A one-dimensional cluster A₆B with contact forces

The real line holds six bosons A of mass 1 and one particle B of mass 4. H = Σpᵢ²/2mᵢ + Σgᵢⱼδ(xᵢ − xⱼ) over 21 pairs (ħ = 1), where g(AA) = −4 and g(AB) = −1. Is A₆B stable, and where is the bottom E of its spectrum?

Decimal bounds, including those on the margin of stability, are rounded outwards (lower ones down, upper ones up). Percentages come from the printed bounds.

A pair of reduced mass μ has the cusp exp(−κ|x|), with κ = −μg: κ(AA) = 4 × 1/2 = 2 and κ(AB) = 1 × 4/5 = 4/5. So A₂ is bound at −½ × 2 × 4 = −4 and AB is bound at −½ × 4/5 × 1 = −2/5.

Hall–Post: the internal kinetic energy is the sum of the pairs' relative ones with weights (mᵢ + mⱼ)/10, and each weight divides that pair's energy. That gives E ≥ −15 × 4/(1/5) − 6 × (2/5)/(1/2) = −1524/5 = −304.8000.

Barta: E is at least the least Hψ/ψ of any positive ψ. The product ψ of the 21 cusps cancels every δ, and decays in each gap at the rate a = Σκ of the pairs spanning it. With vᵢ = −∂ᵢ ln ψ/mᵢ, the four orderings up to reflection have
ordering | a | v | Hψ/ψ = −Σ½mv² | probability, rounded to sum to 1
AAAAAAB | 54/5, 88/5, 102/5, 96/5, 14, 24/5 | −54/5, −34/5, −14/5, 6/5, 26/5, 46/5, 6/5 | −1458/25 − 578/25 − 98/25 − 18/25 − 338/25 − 1058/25 − 72/25 = −724/5 | 0.5091
AAAAABA | 54/5, 88/5, 102/5, 96/5, 14, 54/5 | −54/5, −34/5, −14/5, 6/5, 26/5, 4/5, 54/5 | −1458/25 − 578/25 − 98/25 − 18/25 − 338/25 − 32/25 − 1458/25 = −796/5 | 0.2262
AAAABAA | 54/5, 88/5, 102/5, 96/5, 88/5, 54/5 | −54/5, −34/5, −14/5, 6/5, 2/5, 34/5, 54/5 | −1458/25 − 578/25 − 98/25 − 18/25 − 8/25 − 578/25 − 1458/25 = −4196/25 | 0.1800
AAABAAA | 54/5, 88/5, 102/5, 102/5, 88/5, 54/5 | −54/5, −34/5, −14/5, 0, 14/5, 34/5, 54/5 | −1458/25 − 578/25 − 98/25 − 98/25 − 578/25 − 1458/25 = −4268/25 | 0.0847
The least value, in AAABAAA, proves E ≥ −4268/25 = −170.7200. The probabilities go as 1/Πa, halved for AAABAAA with no separate mirror image, and averaging with their unrounded values gives E ≤ −772/5 = −154.4000.

The v need not be a gradient. Squaring ∂ᵢ + mᵢvᵢ proves E ≥ −max Σ½mv² whenever the separation speeds of two neighbours, before and after their exchange, add up to at least −2g: 8 for AA and 2 for AB. The optimum rounds to this, with v reversed and negated in mirror images.
ordering | v | Σ½mv²
AAAAAAB | −11.5, −7.5, −3.5, 0.5, 4.5, 8.5, 2.25 | 156.875
AAAAABA | −11.15, −7.15, −3.15, 0.85, 4.85, 1.5, 9.75 | 156.8375
AAAABAA | −10.8, −6.8, −2.8, 1.2, 0.75, 6.1, 10.1 | 156.815
AAABAAA | −10.45, −6.45, −2.45, 0, 2.45, 6.45, 10.45 | 156.8075
In AAAAAAB, for instance, AA has 2 × 4 = 8 and AB has −6.25 + 8.25 = 2 with AAAAABA. Hence E ≥ −156.875.

For an upper bound, let the rate in a gap depend freely on the two groups that it separates: a = 10.8 for A–A₅B, 7.8 for B–A₆, 17.8 for A₂–A₄B, 16 for AB–A₅, 21 for A₃–A₃B and 20.4 for A₂B–A₄.
ordering | probability | v | Σ½mv² | contacts Σga
AAAAAAB | 0.3722 | −10.8, −7, −3.2, 0.6, 4.4, 8.2, 1.95 | 139.0 | −43.2 − 71.2 − 84 − 81.6 − 64 − 7.8 = −351.8
AAAAABA | 0.2688 | −10.8, −7, −3.2, 0.6, 4.4, 1.3, 10.8 | 159.5 | −43.2 − 71.2 − 84 − 81.6 − 16 − 10.8 = −306.8
AAAABAA | 0.2416 | −10.8, −7, −3.2, 0.6, 0.65, 7, 10.8 | 171.8 | −43.2 − 71.2 − 84 − 20.4 − 17.8 − 43.2 = −279.8
AAABAAA | 0.1174 | −10.8, −7, −3.2, 0, 3.2, 7, 10.8 | 175.9 | −43.2 − 71.2 − 21 − 21 − 71.2 − 43.2 = −270.8
The unrounded entries give E ≤ −156.0300, and sums of 3, 8 and 24 such functions, which lack in–out correlation between identical particles, give −156.0916, −156.1495 and −156.2211 (0.74 s).

Against E ≤ −156.2211, relative gaps are 95% for Hall–Post, 9.3% for Barta and 0.40% for the unrounded v, whose bound is −156.8388 (10 ms). Uncertified, the optimum's multipliers (and the trial state) give probability 0.307 (0.359) to AAAAAAB, 0.283 (0.273) to AAAAABA and 0.275 (0.247) to AAAABAA, the trial state's three likeliest orderings, while ⟨δ⟩ is 4.81 (4.80) for AA and 4.16 (4.04) for AB.

The same bound on the fragments gives thresholds of −140 for B + A₆, at least −91.5716 for A + A₅B, −402/5 for AB + A₅, at least −51.2991 for A₂ + A₄B, at least −45.7232 for A₂B + A₄ and at least −36.0182 for A₃ + A₃B. So A₆B is stable, by at least 16.2211 and at most 16.8388, against B + A₆.